A sum of squares for the extended Hubbard model on a single bond

The operator cᵢσ removes an electron of spin σ, with nᵢσ = c†ᵢσcᵢσ and nᵢ = nᵢ↑ + nᵢ↓. Summing over both spins, over all sites and over the bond 1–2, H = −Σ t(c†ᵢσcⱼσ + h.c.) + Σ U nᵢ↑nᵢ↓ + Σ V nᵢnⱼ. There are N particles. Enclose the lowest eigenvalue E₀ for
  t = 3; U = 1; V = 2; N = 3

Bounds are rounded outwards (lower ones down, upper ones up). Unless stated otherwise, percentages come from the rounded numbers as printed.

The aim is to write the energy as a constant plus squares A†A, whose means cannot be negative. H is unchanged by complex conjugation, ↑ ↔ ↓ and the site permutation (1 2). Average the ground state over the group that these generate, and write ≃ between operators that then have equal means. Then H ≃ −12c†₁↑c₂↑ + 2n₁↑n₁↓ + 4n₁↑n₂↑ + 4n₁↑n₂↓. Take
  A₁ = 8c†₁↑ + 9c†₂↑ − 2n₁↑c†₂↑ − n₁↓c†₁↑
    A₁†A₁ = 145 − 96n₁↑ − 15n₁↓ − 81n₂↑ + 15n₁↑n₁↓ + 32n₁↑n₂↑ − (56c†₁↑c₂↑ − 7n₁↓c†₁↑c₂↑ + h.c.) ≃ 145 − 192n₁↑ − 112c†₁↑c₂↑ + 15n₁↑n₁↓ + 32n₁↑n₂↑ + 14n₁↑c†₁↓c₂↓
  A₂ = 5c†₁↑c†₂↓ − c†₂↑c†₂↓ (a Q condition, as squares of pairs c†c† are called)
    A₂†A₂ = 26 − 25n₁↑ − n₂↑ − 26n₂↓ + 25n₁↑n₂↓ + n₂↑n₂↓ + (5c†₁↑c₂↑ − 5n₂↓c†₁↑c₂↑ + h.c.) ≃ 26 − 52n₁↑ + 10c†₁↑c₂↑ + n₁↑n₁↓ + 25n₁↑n₂↓ − 10n₁↑c†₁↓c₂↓
  (Σn − 3) ≃ −3 + 4n₁↑, whose mean is 0
Let W = 11A₁†A₁ + 15A₂†A₂ + 723(Σn − 3), and compare it with the energy term by term:
operator | coefficient in W | in 90H
c†₁↑c₂↑ | 11·(−112) + 15·10 = −1082 | −1080
n₁↑n₁↓ | 11·15 + 15 = 180 | 180
n₁↑n₂↑ | 11·32 = 352 | 360
n₁↑n₂↓ | 15·25 = 375 | 360
n₁↑ | 11·(−192) + 15·(−52) + 723·4 = 0 | 0
n₁↑c†₁↓c₂↓ | 11·14 + 15·(−10) = 4 | 0
1 | 11·145 + 15·26 + 723·(−3) = −184 | 0
So 90H ≃ W + 184 + 2c†₁↑c₂↑ + 8n₁↑n₂↑ − 15n₁↑n₂↓ − 4n₁↑c†₁↓c₂↓. As ⟨W⟩ ≥ 0 and products of n's have means in [0, 1] and the other terms in [−½, ½], E₀ ≥ (184 − 1 − 15 − 2)/90 = 83/45 ≥ 1.8444.

For an upper bound, take the state (unnormalized; a ket lists its sites' occupations 0, ↑, ↓ or 2, and its own creation operators stand in the order of those sites, ↑ before ↓):
  |2↑⟩ − |↑2⟩ on sites 1 and 2, with ⟨c†₁↑c₂↑⟩ = ⟨n₁↓n₂↓⟩ = 0, ⟨c†₁↓c₂↓⟩ = ⟨n₁↑n₁↓⟩ = ⟨n₂↑n₂↓⟩ = ⟨n₁↑n₂↓⟩ = ⟨n₁↓n₂↑⟩ = 1/2, ⟨n₁↑n₂↑⟩ = 1
This gives −6·(1/2) = −3 from the hopping and 6·(1/2) + 2 = 5 from the interaction. So ⟨H⟩ = 2.

Hence 1.8444 ≤ E₀ ≤ 2, a gap of 5.2% of the energy that the trial state gains by hopping (3). Numerically (uncertified) E₀ ≈ 2.0000, so the lower bound has all of the slack. Of the unrounded lower bound's slack in the ground state, in shares rounded to add up, the squares in turn hold 0%, 0%, and the leftover terms 100%.